Temple's inequality by Wick ordering in two dimensions

(a) A particle in two dimensions has H = −∇² + V with V = x⁴/10 + 2x²y²/5 + y⁴/5 + 4x² + 4y² (ħ²/2m = 1). E₀ is its lowest energy. Enclose E₀ from the mean and variance of H in a Gaussian.
(b) As in (a), with V = x⁴/10 + 2x²y²/5 + y⁴ + 4x² + 4y².
(c) As in (a), with V = x⁴/10 + 2x²y²/5 + 2y⁴ + 4x² + 4y².

Bounds are rounded outwards (lower ones down, upper ones up), and energy variances are rounded up. Gaps and percentages come from the rounded numbers as printed.

(a) The ground state is unchanged by every reversal of coordinates that keeps V; let E₁ be the next such level. With V₀ = 4x² + 4y²,
  V − V₀ = (1/10)(x² − y²/2)² + 7y⁴/40 + x²y²/2
V₀'s first such excited state is the one that grows as x² times its Gaussian, at 2 + 2 + 4 + 4 = 12, so E₁ ≥ 12 = ρ. If E₁ ≥ ρ, then (H − E₀)(H − ρ) ≥ 0, so a state of mean energy η < ρ and variance σ² gives Temple's bounds η − σ²/(ρ − η) ≤ E₀ ≤ η.

If a Gaussian φ² gives x the variance α, the Wick powers :x²: = x² − α, :x³: = x³ − 3αx and :x⁴: = x⁴ − 6αx² + 3α² are orthogonal, with ⟨(:xⁿ:)²⟩ = n!αⁿ. Mixed powers are their products. In them, the constant term of Hφ/φ is η and the rest gives σ².

Take φ = e^(−x² − y²), with variances (1/4, 1/4). Then
  Hφ/φ = x⁴/10 + 2x²y²/5 + y⁴/5 + 4
    = (1/10):x⁴: + (2/5):x²y²: + (1/5):y⁴: + (1/4):x²: + (2/5):y²: + 653/160
  σ² = (1/10)²(3/32) + (2/5)²(1/64) + (1/5)²(3/32) + (1/4)²(1/8) + (2/5)²(1/8) ≤ 0.035
with 57% of that from :y²:. So η = 653/160 and E₀ ≥ 653/160 − 0.035/(12 − 653/160) = 23613/5792 > 4.0768.

So 4.0768 ≤ E₀ ≤ 4.0813, a gap of 0.11% of the zero-point energy. Numerically (uncertified) E₀ ≈ 4.07770. On the same scale the lower bound misses it by 0.022%, and the upper by 0.088%.

(b) With V₀ = 4x² + 4y²,
  V − V₀ = (1/10)(x² + 2y²)² + 3y⁴/5
V₀'s first such excited state is the one that grows as x² times its Gaussian, at 2 + 2 + 4 + 4 = 12, so E₁ ≥ 12 = ρ.

Take φ = e^(−x² − 5y²/4), with variances (1/4, 1/5). Then
  Hφ/φ = x⁴/10 + 2x²y²/5 + y⁴ − 9y²/4 + 9/2
    = (1/10):x⁴: + (2/5):x²y²: + :y⁴: + (23/100):x²: − (19/20):y²: + 3367/800
  σ² = (1/10)²(3/32) + (2/5)²(1/100) + (24/625) + (23/100)²(1/8) + (19/20)²(2/25) ≤ 0.12
with 60% of that from :y²:. So η = 3367/800 and E₀ ≥ 3367/800 − 0.12/(12 − 3367/800) > 4.1933.

Take φ = e^(−x² − 7y²/6), with variances (1/4, 3/14). Then
  Hφ/φ = x⁴/10 + 2x²y²/5 + y⁴ − 13y²/9 + 13/3
    = (1/10):x⁴: + (2/5):x²y²: + :y⁴: + (33/140):x²: − (37/630):y²: + 19765/4704
  σ² = (1/10)²(3/32) + (2/5)²(9/784) + (243/4802) + (33/140)²(1/8) + (37/630)²(9/98) ≤ 0.0607
with 83% of that from :y⁴:. So η = 19765/4704 and E₀ ≥ 19765/4704 − 0.0607/(12 − 19765/4704) > 4.1939.

So 4.1939 ≤ E₀ ≤ 4.2018, a gap of 0.19% of the zero-point energy. Numerically (uncertified) E₀ ≈ 4.19831. On the same scale the lower bounds 4.1933 and 4.1939 miss it by 0.12% and 0.11%, and the upper bounds 4.2088 and 4.2018 by 0.25% and 0.083%.

(c) With V₀ = 4x² + 4y²,
  V − V₀ = (1/10)(x² + 2y²)² + 8y⁴/5
V₀'s first such excited state is the one that grows as x² times its Gaussian, at 2 + 2 + 4 + 4 = 12, so E₁ ≥ 12 = ρ.

Take φ = e^(−x² − 3y²/2), with variances (1/4, 1/6). Then
  Hφ/φ = x⁴/10 + 2x²y²/5 + 2y⁴ − 5y² + 5
    = (1/10):x⁴: + (2/5):x²y²: + 2:y⁴: + (13/60):x²: − (29/10):y²: + 699/160
  σ² = (1/10)²(3/32) + (2/5)²(1/144) + 2²(1/54) + (13/60)²(1/8) + (29/10)²(1/18) ≤ 0.55
with 85% of that from :y²:. So η = 699/160 and E₀ ≥ 699/160 − 0.55/(12 − 699/160) = 76309/17760 > 4.2966.

Take φ = e^(−x² − 5y²/4), with variances (1/4, 1/5). Then
  Hφ/φ = x⁴/10 + 2x²y²/5 + 2y⁴ − 9y²/4 + 9/2
    = (1/10):x⁴: + (2/5):x²y²: + 2:y⁴: + (23/100):x²: + (1/4):y²: + 3463/800
  σ² = (1/10)²(3/32) + (2/5)²(1/100) + 2²(24/625) + (23/100)²(1/8) + (1/4)²(2/25) ≤ 0.168
with 91% of that from :y⁴:. So η = 3463/800 and E₀ ≥ 3463/800 − 0.168/(12 − 3463/800) > 4.3068.

So 4.3068 ≤ E₀ ≤ 4.3288, a gap of 0.51% of the zero-point energy. Numerically (uncertified) E₀ ≈ 4.32156. On the same scale the lower bounds 4.2966 and 4.3068 miss it by 0.58% and 0.34%, and the upper bounds 4.3688 and 4.3288 by 1.1% and 0.17%.